Barta's rule for the t–J model on a trigonal bipyramid

The bonds ⟨ij⟩ are 1–2, 1–3, 1–4, 1–5, 2–3, 2–4, 2–5, 3–4, 3–5. N electrons, at most one to a site, hop with amplitude −t and interact by Σ J(Sᵢ·Sⱼ − nᵢnⱼ/4). Does Barta's rule, that E₀ ≥ min Hψ/ψ for positive ψ, apply to the lowest level E₀ of the sector named? Enclose that level.
  (a) N = 4; t = −1; J = 1; Sᶻ = 0; even under the site swap (1 2)(4 5), odd under the site swap (1 2) and even under ↑ ↔ ↓
  (b) N = 4; t = −1; J = 2; Sᶻ = 0; even under the site swap (1 2)(4 5), odd under the site swap (1 2) and even under ↑ ↔ ↓
  (c) N = 4; t = 1 on 1–2, 1–3, 2–3 and −1 elsewhere; J = 4 on 1–2, 1–3, 2–3 and 6 elsewhere; Sᶻ = 0; even under the site swap (1 2)(4 5), odd under the site swap (1 2) and even under ↑ ↔ ↓

Bounds are rounded outwards (lower ones down, upper ones up). Percentages come from the rounded numbers as printed.

(a) Label an empty site 0, and order the creation operators by site, ↑ before ↓. A symmetry relabels them, and reordering gives a sign. The amplitudes (with their weights) are ψ₁ on ↑↑↓↓0 (4), ψ₂ on ↑↑0↓↓ (2), ψ₃ on ↑↓↑↓0 (8), ψ₄ on ↑↓0↑↓ (4), ψ₅ on ↑0↑↓↓ (4), ψ₆ on ↑0↓↑↓ (8). The weight w counts the configurations that share an amplitude, up to a sign. H is symmetric for the squared norm Σ wψ², and ⟨H⟩ = Σ wψ(Hψ)/Σ wψ². Now
  (Hψ)₁ = −2ψ₁ − ψ₂ + 2ψ₃ + 2ψ₆
  (Hψ)₂ = −2ψ₁ − 2ψ₂ + 2ψ₄ + 2ψ₅
  (Hψ)₃ = ψ₁ − ψ₃ − ψ₄ + ψ₅ + ψ₆
  (Hψ)₄ = ψ₂ − 2ψ₃ − ψ₄ + 2ψ₆
  (Hψ)₅ = ψ₂ + 2ψ₃ − 3ψ₅ + 2ψ₆
  (Hψ)₆ = ψ₁ + ψ₃ + ψ₄ + ψ₅ − 2ψ₆
The rule needs every off-diagonal element of H to be negative or zero. Around ψ₃ → ψ₁ → ψ₆ → ψ₃ the elements are 1, 2, 1. An odd number are positive, and changing the signs of amplitudes keeps the elements' product. So they cannot all be made negative, and the rule does not apply.

For an upper bound, ψ = (0, 2, 0, −1, −2, 1) has Hψ = (0, −10, 0, 5, 10, −5) and ⟨H⟩ = (−40 − 20 − 80 − 40)/(8 + 4 + 16 + 8) = −5. Yet (1, 2, 1, 2, 2, 2) goes to (2, 2, 2, 2, 2, 2), from which the rule would give the false E₀ ≥ 1.

Making every off-diagonal element negative can only lower E₀, as replacing ψ by |ψ| shows, and then the rule holds. That matrix maps (7, 10, 5, 6, 9, 6) to (−46, −64, −33, −38, −59, −39), so E₀ ≥ −33/5 = −6.6. Completing squares keeps the signs:
  ⟨ψ|H + 5|ψ⟩ = 2(ψ₂ + 2ψ₃ + 2ψ₅ + 2ψ₆)² + (4/3)(3ψ₁ − ψ₂ + 2ψ₃ + 2ψ₆)² + (2/3)(2ψ₂ − ψ₃ + 3ψ₄ − ψ₆)² + 2(3ψ₃ − ψ₄ − ψ₆)² + 8(ψ₄ + ψ₆)² ≥ 0,
so E₀ ≥ −5. The bounds meet, so E₀ = −5.

(b) Now
  (Hψ)₁ = −4ψ₁ − ψ₂ + 4ψ₃ + 2ψ₆
  (Hψ)₂ = −2ψ₁ − 4ψ₂ + 4ψ₄ + 2ψ₅
  (Hψ)₃ = 2ψ₁ − 2ψ₃ − ψ₄ + ψ₅ + ψ₆
  (Hψ)₄ = 2ψ₂ − 2ψ₃ − 2ψ₄ + 2ψ₆
  (Hψ)₅ = ψ₂ + 2ψ₃ − 5ψ₅ + 4ψ₆
  (Hψ)₆ = ψ₁ + ψ₃ + ψ₄ + 2ψ₅ − 3ψ₆
Around ψ₃ → ψ₁ → ψ₆ → ψ₃ the elements are 2, 2, 1, so again the rule does not apply.

For an upper bound, ψ = (0, 2, 0, −1, −2, 1) has Hψ = (0, −16, 0, 8, 16, −8) and ⟨H⟩ = (−64 − 32 − 128 − 64)/(8 + 4 + 16 + 8) = −8. Yet (1, 2, 1, 2, 2, 2) goes to (2, 2, 2, 2, 2, 2), from which the rule would give the false E₀ ≥ 1.

With its off-diagonal elements made negative, H maps (8, 11, 5, 6, 10, 6) to (−75, −104, −48, −56, −95, −57), so E₀ ≥ −48/5 = −9.6. Better,
  ⟨ψ|H + 8|ψ⟩ = 2(−ψ₁ + 2ψ₂ + 2ψ₄ + ψ₅)² + (ψ₁ − 2ψ₃ + 4ψ₄ − ψ₅ + 2ψ₆)² + (ψ₁ + 2ψ₃ + 3ψ₅ + 6ψ₆)² + (4/3)(3ψ₁ + 4ψ₃)² + (56/3)ψ₃² ≥ 0,
so E₀ ≥ −8. The bounds meet, so E₀ = −8.

(c) Now
  (Hψ)₁ = −10ψ₁ − ψ₂ + 10ψ₃ + 2ψ₆
  (Hψ)₂ = −2ψ₁ − 12ψ₂ + 12ψ₄ − 2ψ₅
  (Hψ)₃ = 5ψ₁ − 5ψ₃ − ψ₄ + ψ₅ + ψ₆
  (Hψ)₄ = 6ψ₂ − 2ψ₃ − 6ψ₄ − 2ψ₆
  (Hψ)₅ = −ψ₂ + 2ψ₃ − 11ψ₅ + 12ψ₆
  (Hψ)₆ = ψ₁ + ψ₃ − ψ₄ + 6ψ₅ − 5ψ₆
Around ψ₃ → ψ₁ → ψ₆ → ψ₃ the elements are 5, 2, 1, so again the rule does not apply.

For an upper bound, ψ = (4, 12, −2, −6, 6, −3) has Hψ = (−78, −236, 39, 118, −118, 59) and ⟨H⟩ = (−1248 − 5664 − 624 − 2832 − 2832 − 1416)/(64 + 288 + 32 + 144 + 144 + 72) = −609/31 ≤ −19.6451. Yet (1, 3, 1, 3, 1, 1) goes to (−1, −4, −1, −4, 0, 0), from which the rule would give the false E₀ ≥ −4/3.

With its off-diagonal elements made negative, H maps (5, 12, 3, 6, 7, 4) to (−100, −240, −57, −122, −143, −76), so E₀ ≥ −143/7 ≥ −20.4286. Better,
  ⟨ψ|H + 20|ψ⟩ = (−ψ₁ + 4ψ₂ + 6ψ₄ − ψ₅)² + (1/5)(3ψ₁ − 4ψ₃ + 10ψ₄ + 3ψ₅ − 4ψ₆)² + (2/415)(−7ψ₁ + 26ψ₃ + 83ψ₅ + 126ψ₆)² + (304/913)(4ψ₁ − 3ψ₃ + 11ψ₆)² + (4/957)(87ψ₁ + 130ψ₃)² + (3472/87)ψ₃² ≥ 0,
so E₀ ≥ −20.

Hence −20 ≤ E₀ ≤ −19.6451, a gap of 4.6% of the trial energy's depth below the best unsymmetrized configuration (at −12). Numerically (uncertified) E₀ ≈ −19.6458, so the lower bound has over 99% of the slack.